Ground-state bootstrap of a soft mode with three components

On the whole of ℝ³, with ħ = 1, H = ½(p_x² + p_y² + p_z²) + V and
  V = (x² + y² + z²) + (x² + y² + z²)² + 3(x²y² + x²z² + y²z²) − xy.
Bound the ground energy E₀ on both sides.

Bounds, including derived ones, are rounded outwards (lower ones down, upper ones up). Widths and growth factors come from the printed numbers, and keep two significant digits.

Expanded, V = x⁴ + 5x²y² + 5x²z² + y⁴ + 5y²z² + z⁴ + x² − xy + y² + z². The ground state is invariant under z → −z, (x, y) → (−x, −y) and (x, y) → (y, x). The partial derivatives of V are
  V_x = 4x³ + 10xy² + 10xz² + 2x − y
  V_y = 10x²y + 4y³ + 10yz² − x + 2y
  V_z = 10x²z + 10y²z + 4z³ + 2z
Stationarity, ⟨[H, O]⟩ = 0, gives
  O = xp_x: ⟨p_x²⟩ = 4⟨x⁴⟩ + 10⟨x²y²⟩ + 10⟨x²z²⟩ + 2⟨x²⟩ − ⟨xy⟩
  O = zp_z: ⟨p_z²⟩ = 10⟨x²z²⟩ + 10⟨y²z²⟩ + 4⟨z⁴⟩ + 2⟨z²⟩
So E₀ = ⟨ε⟩, with ε = 3x⁴ + 15x²y² + 15x²z² + 3y⁴ + 15y²z² + 3z⁴ + 2x² − 2xy + 2y² + 2z².

Every state has ⟨O†O⟩ ≥ 0, and the ground state also has ⟨O†[H, O]⟩ ≥ 0, as O cannot lower its energy. For O = ∂_x + W, with a polynomial W, these are ⟨P⟩ ≥ 0 and ⟨N⟩ ≥ 0, where
  P = xV_x + W² − W_x, N = ½V_xx − 2WV_x + 0.5|∇W|², and likewise in the other variables.

From below:
  O = ∂_x + 2.2x − 0.2y: P₁ = 4x⁴ + 10x²y² + 10x²z² + 6.84x² − 1.88xy + 0.04y² − 2.2
  O = ∂_y − 0.2x + 2.2y: P₂ = 10x²y² + 4y⁴ + 10y²z² + 0.04x² − 1.88xy + 6.84y² − 2.2
  O = ∂_z + 2.2z: P₃ = 10x²z² + 10y²z² + 4z⁴ + 6.84z² − 2.2
  ε − 0.5P₁ − 0.5P₂ − 0.5P₃ = x⁴ + 5x²y² + 5x²z² + y⁴ + 5y²z² + z⁴ − 1.44x² − 0.12xy − 1.44y² − 1.42z² + 3.3
This equals 2.76 + Σ vᵀGv, where the positive pivots of G's Gaussian elimination show that it is a sum of squares:
  v = (z², y², xy, x², 1), G = [1, 0.95, 0.1, 0.95, −0.71; 0.95, 1, 0, 0.99, −0.72; 0.1, 0, 3.02, 0, −0.06; 0.95, 0.99, 0, 1, −0.72; −0.71, −0.72, −0.06, −0.72, 0.54], pivots ≈ 1.0, 0.098, 2.9, 0.019, 0.013
  v = (yz, xz), G = [3.1, −0.1; −0.1, 3.1], pivots ≈ 3.1, 3.1
Hence E₀ ≥ 2.76.

From above:
  O = ∂_x + 3.4x: N₄ = −27.2x⁴ − 68x²y² − 68x²z² − 7.6x² + 6.8xy + 5y² + 5z² + 6.78
  O = ∂_y + 3.4y: N₅ = −68x²y² − 27.2y⁴ − 68y²z² + 5x² + 6.8xy − 7.6y² + 5z² + 6.78
  O = ∂_z + 3.4z: N₆ = −68x²z² − 68y²z² − 27.2z⁴ + 5x² + 5y² − 7.6z² + 6.78
  −ε − 0.16N₄ − 0.16N₅ − 0.16N₆ = 1.352x⁴ + 6.76x²y² + 6.76x²z² + 1.352y⁴ + 6.76y²z² + 1.352z⁴ − 2.384x² − 0.176xy − 2.384y² − 2.384z² − 3.2544
This equals −4.34 + Σ vᵀGv:
  v = (z², y², xy, x², 1), G = [1.352, 1.34, 0.1, 1.34, −1.192; 1.34, 1.352, 0, 1.34, −1.192; 0.1, 0, 4.08, 0, −0.088; 1.34, 1.34, 0, 1.352, −1.192; −1.192, −1.192, −0.088, −1.192, 1.0856], pivots ≈ 1.4, 0.024, 3.7, 0.017, 0.027
  v = (yz, xz), G = [4.08, −0.1; −0.1, 4.08], pivots ≈ 4.1, 4.1
Hence E₀ ≤ 4.34.

Give weight 1 to x, y and z and weight 2 to each momentum. Both conditions, for all O up to a total weight, and stationarity, for products of two such O, form a semidefinite program in the moments. Its least and greatest ⟨H⟩ bound E₀, and its duals are checked exactly. The width between the bounds is relative to the zero-point energy, E₀ − min V ≈ 3.37.

constraints | free moments | lower | upper | width | seconds
⟨V⟩ with position moments only | 9 | −0.0001 | none | — | 0.04
weight 2, without ⟨O†[H, O]⟩ ≥ 0 | 9 | 2.78 | none | — | 0.05
weight 2 (13 operators) | 9 | 2.78 | 4.31 | 0.45 | 0.08
weight 3 (32 operators) | 22 | 3.3654 | 3.413 | 0.014 | 0.2
weight 4 (71 operators) | 43 | 3.368626 | 3.36912 | 1.5×10⁻⁴ | 0.7
weight 5 (140 operators) | 81 | 3.36864328 | 3.36864384 | 1.7×10⁻⁷ | 3

Trial states give E₀ ≤ 3.396 (Hartree product) and E₀ ≤ 3.36864337 (24 oscillator states a variable). The bootstrap's upper bound passes the first at weight 4.

With constraints left out at weight 4, each bound's distance from the opposite end of the best interval, [3.36864328, 3.36864337], grows by the factor in brackets:

restriction | lower | upper
momenta appear in no product | 3.358 (×610) | 4.12 (×1600)
no product of two momenta | 3.36846 (×11) | 3.36914 (×1.0)
no O above weight 2 mixes variables | 3.03 (×19000) | 3.92 (×1200)
⟨O†[H, O]⟩ ≥ 0 only to weight 3, stationarity kept | 3.3654 (×190) | 3.413 (×93)
no O of weight 4 acts on x or y | 3.3658 (×160) | 3.411 (×89)

The same constraints bound other means. The further columns are uncertified.

mean of | certified at weight 4 | a loose optimum at weight 2, without ⟨O†[H, O]⟩ ≥ 0 | Hartree product state
x² | [0.18409, 0.18428] | 0.2316 | 0.18
z² | [0.18318, 0.18340] | 0.23 | 0.18
xy | [0.01040, 0.01060] | 0.020 | 0 within 10⁻⁴
y²z² | [0.03098, 0.03107] | 0 within 10⁻⁴ | 0.033
x⁴ | [0.09859, 0.09882] | 0.1596 | 0.094
p_x² | [1.37612, 1.37651] | 1.09 | 1.39

The loose optimum has ⟨x⁴⟩/⟨x²⟩² = 2.98, while the true ratio is in [2.903, 2.916]. The covariance of x and y is in [0.01040, 0.01060], so they are correlated. The harmonic approximation min V + ½Σω, with min V ≈ 0 and ω ≈ 1, 1.41, 1.73, gives 2.07, which is provably too low.